Interstitial ordering on the triangular lattice, with a hard core, V₃ and V₄

The infinite triangular lattice consists of the integer points (x, y), with metric R² = x² + xy + y². Each site has an occupation n = 0 or 1, and H = Σ V nᵢnⱼ, counting each pair once, with couplings labelled by symmetry class. No two particles may form a pair of class 1 or 2. The particles model guest atoms in one gallery of a layered host, ignoring any lower symmetry of the host.

class | R² | example | pairs per site
1 | 1 | (0,0) to (1,0) | 3
2 | 3 | (0,0) to (1,1) | 3
3 | 4 | (0,0) to (2,0) | 3
4 | 7 | (0,0) to (2,1) | 6

Bound the least energy per site E₀ at each filling θ from 0 to close packing, for (V₃, V₄) = (6, 1), (5, 4) and (5, 2).

With spatial averages θ = ⟨n⟩ and P = ⟨nᵢnⱼ⟩, the energy per site is E = 3V₃P₃ + 6V₄P₄. An inequality that holds in every state of a small cluster can be averaged over all the cluster's symmetry images. That makes it a linear constraint on these moments in any configuration, periodic or not. Below, a, b, c, … are the values on a cluster's sites, in order, and brackets give the classes of their pairs. Coexisting domains of two structures attain the chord between their points (θ, E). Kanamori's method proves a chord to be E₀ by writing E minus the chord as a sum of nonnegative terms.

For (6, 1), E = 18P₃ + 6P₄. A search of periodic cells suggests these structures, with moments (θ, P₃, P₄):
I: the empty lattice; (0, 0, 0); E = 0
II: particles only at (0,0), with periods (3,0), (0,3) (9-site 3×3 cell); (1/9, 0, 0); E = 0
III: particles only where 2x − y ≡ 0 mod 7 (7-site √7×√7 cell); (1/7, 0, 1/14); E = 3/7
IV: particles only where 2x − y ≡ 0 mod 6 (6-site cell); (1/6, 1/18, 1/36); E = 7/6
V: particles only at (0,0), with periods (2,0), (0,2) (4-site 2×2 cell); (1/4, 1/4, 0); E = 9/2

Chord I–II is exact, as E = 18P₃ + 6P₄ ≥ 0.
On the 9-site cluster a (2,−1), b (0,0), c (1,0), d (2,0), e (0,1), f (1,1), g (2,1), k (0,2), l (1,2) [ab, ac, ad, af, bc, be, bf, cd, ce, cf, cg, ck, de, df, dg, dl, ef, ek, el, fg, fk, fl, gk, gl, kl excluded; ae, ag, bd, bk, cl, dk, eg in class 3; ak, al, bg, bl in 4], the integer N = a+b+c+d+e+f+g+k+l has ⟨N⟩ = 9θ and ⟨N²⟩ = 9θ + 14P₃ + 8P₄, so (N−1)(N−2) ≥ 0 gives L₁ = 1 − 9θ + 7P₃ + 4P₄ ≥ 0.
Chord II–III is exact, as E − ((27/2)θ − 3/2) = (3/2)L₁ + (15/2)P₃ ≥ 0.
On the centred hexagon a (1,0), b (2,0), c (0,1), d (1,1), e (2,1), f (0,2), g (1,2) [ab, ac, ad, ae, af, bc, bd, be, bg, cd, cf, cg, de, df, dg, ef, eg, fg excluded; ag, bf, ce in 3], N = a+b+c+d+e+f+g has ⟨N⟩ = 7θ and ⟨N²⟩ = 7θ + 6P₃, so (N−1)(N−2) ≥ 0 gives L₂ = 1 − 7θ + 3P₃ ≥ 0.
Chord III–IV is exact, as E − (31θ − 4) = (3/2)L₁ + (5/2)L₂ ≥ 0.
On a (1,−1), b (2,−1), c (0,0), d (1,0), e (2,0), f (3,0), g (0,1), k (1,1), l (2,1), m (0,2), add these lines, whose means follow the arrows:
  −(a + b + d + e + f + g + k + m) → −8θ
  ak + bg + df + em → 4P₃
  af + am + bm + fg + fm − cl → 4P₄
Over 31 allowed states the least sum is −1, so L₃ = 1 − 8θ + 4P₃ + 4P₄ ≥ 0.
Chord IV–V is exact, as E − (40θ − 11/2) = 4L₂ + (3/2)L₃ ≥ 0.
On (0,0), (2,0) [in class 3], L₄ = ⟨b(1−a)⟩ = θ − P₃ ≥ 0.
Also 1/4 − θ = (1/4)L₂ + (3/4)L₄, so V is close-packed.

So at chemical potential μ the ground state has θ = 1/9 for 0 < μ < 27/2, θ = 1/7 for 27/2 < μ < 31 and θ = 1/6 for 31 < μ < 40. A linear program at fixed θ also bounds E₀, starting from the range that the one-site moment leaves each term alone (Fréchet's inequalities). The table gives its bound at the θ of II, III, IV and V as larger clusters are admitted, and the worst gap there, relative to |E| = 9/2 of V.

θ | 1/9 | 1/7 | 1/6 | 1/4 | gap
each term alone (Fréchet) | 0 | 0 | 0 | 0 | 100%
plus L on ≤ 7 sites | 0 | 0 | 1 | 9/2 | 9.5%
plus L on ≤ 9 sites | 0 | 3/7 | 7/6 | 9/2 | 0
plus L on ≤ 10 sites | 0 | 3/7 | 7/6 | 9/2 | 0

For (5, 4), E = 15P₃ + 24P₄. The candidates are:
I: θ = 0, E = 0
II: θ = 1/9, E = 0
VI: particles only at (0,0), (2,0), with periods (2,2), (−2,4) (12-site 2√3×2√3 cell); (1/6, 1/12, 0); E = 5/4
V: θ = 1/4, E = 15/4

Chord I–II is exact, as E = 15P₃ + 24P₄ ≥ 0.
On a (2,−1), b (0,0), c (1,0), d (2,0), e (−1,1), f (0,1), g (1,1), k (0,2), l (1,2) [ab, ac, ad, ag, bc, be, bf, bg, cd, ce, cf, cg, ck, df, dg, dl, ef, ek, fg, fk, fl, gk, gl, kl excluded; af, bd, bk, cl, dk, eg in 3; ae, ak, al, bl, de, el in 4], N = a+b+c+d+e+f+g+k+l has ⟨N⟩ = 9θ and ⟨N²⟩ = 9θ + 12P₃ + 12P₄, so (N−1)(N−2) ≥ 0 gives L₅ = 1 − 9θ + 6P₃ + 6P₄ ≥ 0.
Chord II–VI is exact, as E − ((45/2)θ − 5/2) = (5/2)L₅ + 9P₄ ≥ 0.
Chord VI–V is exact, as E − (30θ − 15/4) = (15/4)L₃ + 9P₄ ≥ 0.
So θ = 1/9 for 0 < μ < 45/2 and θ = 1/6 for 45/2 < μ < 30.

For (5, 2), E = 15P₃ + 12P₄. The candidates are:
I: θ = 0, E = 0
II: θ = 1/9, E = 0
IV: θ = 1/6, E = 7/6
V: θ = 1/4, E = 15/4

Chord I–II is exact, as E = 15P₃ + 12P₄ ≥ 0.
Chord II–IV is exact, as E − (21θ − 7/3) = L₁ + (4/3)L₅ ≥ 0.
Chord IV–V is exact, as E − (31θ − 4) = L₂ + 3L₃ ≥ 0.
So θ = 1/9 for 0 < μ < 21 and θ = 1/6 for 21 < μ < 31. At θ = 1/4 the linear program's bound, with Fréchet's inequalities always kept, drops from 15/4 to 13/4 without L₂. No other single L matters there.

The searches whose results were kept took 0.2 s, with candidate clusters and inequalities already listed.